A moment bootstrap for the t–J model on the Lieb lattice at n = 1/2

Spin-½ electrons move on an infinite two-dimensional lattice with sites A, B and C in each cell, and the operators c are projected so that no site is doubly occupied. Each cell's bonds, with the far end's cell offset in brackets, are A–B, A–C, B–A(1,0), C–A(0,1). Coordination numbers are 4 for A, and 2 for B and C.

  H = Σ_bonds [−t T_ij + J(S_i·S_j − (1/4) n_i n_j)],

with T_ij = Σ_σ (c†_iσ c_jσ + h.c.), n_i = n_i↑ + n_i↓ and S_i the spin at i. Here t = 1 and J = 0.2. There are n = 1/2 electrons per site, or 3/2 per cell, and e is the ground-state energy per site. Which families of operators raise the lower bound on e most?

Bounds on e are rounded outwards (lower ones down, upper ones up). Gaps and percentages come from the rounded bounds.

For any operators O_a, the matrix ⟨O_a† O_b⟩ is positive semidefinite. The expectation values (moments) of a ground state averaged over the symmetries of H obey this. So the least energy of all symmetric moments that do, and that have the given density, is a lower bound, which a sum of squares certifies. Sites are named by position, so B10 is site B of cell (1,0). The equations of motion
  [c↑(A11), H] = −[c↑(B01) + c↑(C10) + c↑(B11) + c↑(C11)] − 0.05 [n(B01) + n(C10) + n(B11) + n(C11)] c↑(A11) + 0.1([S(B01) + S(C10) + S(B11) + S(C11)]·σ c(A11))↑ + 0.5 n(A11) [c↑(B01) + c↑(C10) + c↑(B11) + c↑(C11)] − (S(A11)·σ [c(B01) + c(C10) + c(B11) + c(C11)])↑,
  [c↑(B00), H] = −[c↑(A00) + c↑(A10)] − 0.05 [n(A00) + n(A10)] c↑(B00) + 0.1([S(A00) + S(A10)]·σ c(B00))↑ + 0.5 n(B00) [c↑(A00) + c↑(A10)] − (S(B00)·σ [c(A00) + c(A10)])↑
suggest which O to try, with σ the Pauli matrices.

Positive density matrices on single bonds, kept throughout, give e ≥ −1.3334. At that optimum the amplitudes g = ⟨c†_i↑ c_j↑⟩ around site A have Σg² = 4 × 0.250² ≈ 0.250, above Pauli's limit ⟨n↑⟩(1 − ⟨n↑⟩) = 0.250 × 0.750 ≈ 0.188. Operators are taken from windows: those of radius 0 to 6, counted in bonds, around the site B00 hold 1, 3, 9, 15, 31, 41 and 65 sites. Taking as O every c_i and c†_i in the largest window gives −0.9794. That optimum has Σg² = 4 × 0.175² ≈ 0.123. The site is empty, spin up or spin down with probabilities 0.378, 0.311 and 0.311, and Cauchy–Schwarz limits Σg² to 0.378 × 0.311 ≈ 0.118, so no state has these moments. With windows of radius 0, 1, 2, 3, 5 and 6 this bound is −1.3334, −1.3334, −1.0035, −0.9887, −0.9802 and −0.9794.

Upper bounds come from trial states. Uncorrelated sites, filled at random, have energy −1/60. A Fermi sea with one fixed spin direction on each site (a net spin of 0.25 per site) gives e ≤ −0.6387. Separate strips holding 15/16 of the bonds, in matrix-product states of bond dimension 120, give e ≤ −0.6783. A gap is the distance from a lower bound to −0.6783, relative to the energy −1/60 + 0.6783 ≈ 0.6616 gained over the uncorrelated sites.

Each round now tries every remaining family and keeps the best. One-site operators fill the window of radius 3, and the others that of radius 2, which has 8 bonds. Here a pair i, j is a bond; a triple i, j, k is any three connected sites; l is two bonds from i; ñ_i = n_i − 2/3. Adjoints and all spin components are included. The 5-site ρ is the density matrix of the sites B01 C10 A11 B11 C11. A ground state also has ⟨[H, O]⟩ = 0, which is tried for number-conserving O of low degree whose equation needs no new moments. Trials above a size limit were skipped. Each entry is the rise of the rounded lower bound, in percent of the distance 0.3011 from −0.9794 to the upper bound, and 0 stands for anything under 0.05.
family | new moments at first | round 1 | round 2 | round 3
{n_i, S_i, c†_i c_j} | 96 | 44.4 | 0.5 | 0.1
c_i c_j | 18 | 0 | 0.2 | 0
ñ_i c_j | 127 | 44.2 | 1.4 | not tried
S_i c_j | 151 | 63.5 | kept | kept
S_i S_j | 24 | 0 | 0 | 0
ñ_i ñ_j | 12 | 0 | 0 | 0
c†_i c_j c_k | 979 | 47.6 | 3.9 | kept
c_i c_j c_k | 130 | 0 | 0 | 0.7
c†_i c_l | 66 | 0 | 0 | 0
S_i S_l | 55 | 0 | 0 | 0
5-site ρ | 111 | 53.1 | 0.8 | 0.4
⟨[H, O]⟩ = 0 | 0 | no equations | no equations | 0
Once c†_i c_j c_k is in, the gain from c_i c_j c_k grows from 0% to 0.7%. Most of what 5-site ρ offered in round 1 is also supplied by S_i c_j. Most of what {n_i, S_i, c†_i c_j} offered in round 1 is also supplied by S_i c_j.

In the ladder each row adds to those above it. The last columns are some uncertified means at one optimum. Sums and limits use their unrounded values.
added | moments | largest matrix | seconds for this solve alone | lower bound | gap | T_ij | S_i·S_j | n_i n_j | Σg² | its Cauchy–Schwarz limit
bonds only | 5 | 2 | <0.1 | −1.3334 | 99% | 1.000 | 0.000 | 0.000 | 0.250 | 0.125
c_i | 74 | 65 | 0.1 | −0.9794 | 46% | 0.701 | −0.126 | 0.168 | 0.123 | 0.118
S_i c_j | 225 | 81 | 0.3 | −0.7882 | 17% | 0.572 | −0.061 | 0.134 | 0.082 | 0.125
c†_i c_j c_k | 1393 | 159 | 9 | −0.7765 | 15% | 0.561 | −0.061 | 0.189 | 0.079 | 0.125
c_i c_j c_k | 1431 | 159 | 8 | −0.7745 | 15% | 0.559 | −0.060 | 0.194 | 0.078 | 0.125
all the others at once | 2213 | 175 | 12 | −0.7719 | 14% | 0.557 | −0.061 | 0.194 | 0.078 | 0.125

From the bound −0.7745 after round 3, leaving out c_i costs 0.0364; S_i c_j costs 0.0145; c†_i c_j c_k costs 0.0137; c_i c_j c_k costs 0.0020.

The gap 0.0936 of the best bound splits among the terms of H by the difference of their uncertified means:
term | coefficient per site | mean in the bound | in the best trial state | part of the gap
T_ij | −4/3 | 0.557 | 0.492 | 0.087
S_i·S_j | 4/15 | −0.061 | −0.036 | 0.007
n_i n_j | −1/15 | 0.194 | 0.199 | −0.0003

Result: −0.7719 ≤ e ≤ −0.6783, a gap of 14%. The best mean-field energy found, −0.6387, is too high by 0.0396 to 0.1332.